Bottom of the lowest band, from local energies, in an oblique lattice with plane group p2

A particle in the infinite continuum has H = −∇² + V, where

V = 0.2 C₁ − 0.2 C₂
C₁ = cos y
C₂ = cos(x − y)

The coordinates are the phases bᵢ·r of the cell's reciprocal basis, so ∇² = ∂x² + 0.5∂x∂y + 1.5∂y², with energies in units of ħ²b₁²/2m. Reciprocal vectors G = (h, j) have integer entries, and |G|² = h² + 0.5hj + 1.5j². Bound the least energy E₀, which is measured from V's mean.

Bounds are rounded outwards (lower ones down, upper ones up). Percentages come from the printed numbers.

Term by term, V ≥ v = −(0.2×1 + 0.2×1) = −0.4. To improve on E₀ ≥ −0.4, write H = (∇ + ∇S)†·(∇ + ∇S) + ε, with S real and periodic. Here ε = V + ∇²S − |∇S|² is the local energy of exp(−S). The first term is nonnegative and annihilates exp(−S), so min ε ≤ E₀ ≤ max ε (Barta).

Build S from C₁ and C₂. Each symmetrized wave C below has −∇²C = tC, so its coefficient in ∇Cᵢ·∇Cⱼ is that in CᵢCⱼ times (tᵢ + tⱼ − t)/2.

wave | t | size at most
C₁ | 1.5 | 1
C₂ | 2 | 1
C₃ = cos x | 1 | 1
C₄ = cos(x − 2y) | 6 | 1
C₅ = cos 2y | 6 | 1
C₆ = cos(2x − 2y) | 8 | 1

C₁² = 1/2 + (1/2) C₅, so |∇C₁|² = 3/4 − (3/4) C₅
C₁C₂ = (1/2) C₃ + (1/2) C₄, so ∇C₁·∇C₂ = (5/8) C₃ − (5/8) C₄
C₂² = 1/2 + (1/2) C₆, so |∇C₂|² = 1 − C₆

For S = s₁C₁ + s₂C₂, ε has mean −0.75 s₁² − s₂², and its terms include C₁ times 0.2 − 1.5 s₁ and C₂ times −0.2 − 2 s₂.

The coefficients 2/15 and −0.1 would make ∇²S cancel V. Tuned for a term-by-term estimate, S = 0.13 C₁ − 0.1 C₂ gives
ε = −0.022675 + 0.005 C₁ + 0.01625 C₃ − 0.01625 C₄ + 0.012675 C₅ + 0.01 C₆.
The waves add up to at most 0.06018 in size, so E₀ ≥ −0.0829.

Tuned for the true minimum, S = 0.12 C₁ − 0.091 C₂ gives
ε = −0.019081 + 0.02 C₁ − 0.018 C₂ + 0.01365 C₃ − 0.01365 C₄ + 0.0108 C₅ + 0.008281 C₆.
At (π, π/2), ε ≈ −0.0655, and subdivision proves −0.0710 ≤ ε ≤ 0.039 everywhere.

Since min ε is concave in S, it can be maximized numerically, and then proved by subdivision. The listed waves join S in order of their terms' sizes in the last ε above. The shortfall is measured from the upper end of −0.02334311 ≤ E₀ ≤ −0.02334310, which Ritz's method and a Schur complement give in 470 fully symmetric functions (the ground state is positive, so it has that symmetry).

waves in S | rounded coefficients of C₁, C₂ | E₀ ≥ | relative shortfall | time
C₁ and C₂ | 0.12, −0.091 | −0.0710 | 204% | 39 ms
+ C₃, C₄ | 0.13, −0.096 | −0.0447 | 91% | 48 ms
+ C₅, C₆ | 0.13, −0.099 | −0.0268 | 15% | 40 ms
+ 6 more from the previous row's ε | 0.13, −0.099 | −0.02363 | 1.2% | 63 ms
+ 12 more from the previous row's ε | 0.13, −0.100 | −0.023365 | 0.094% | 0.2 s
+ 24 more from the previous row's ε | 0.13, −0.100 | −0.02334323 | 0.00056% | 0.2 s

The dual of the first row minimizes the energy over densities subject only to the uncertainty relation ⟨−∇²⟩ ≥ (9/16) ⟨C₁⟩²/⟨3/4 − (3/4) C₅⟩ and those for other mixtures of C₁ and C₂. These means are uncertified:

mean of | relaxed density | ground state
C₁ | −0.34 | −0.13
C₂ | 0.30 | 0.10
−∇² | 0.058 | 0.023

Second-order perturbation theory gives −0.2²×(1/2)/1.5 − 0.2²×(1/2)/2 ≈ −0.0233333, which is provably too high, by about 0.042% of |E₀|.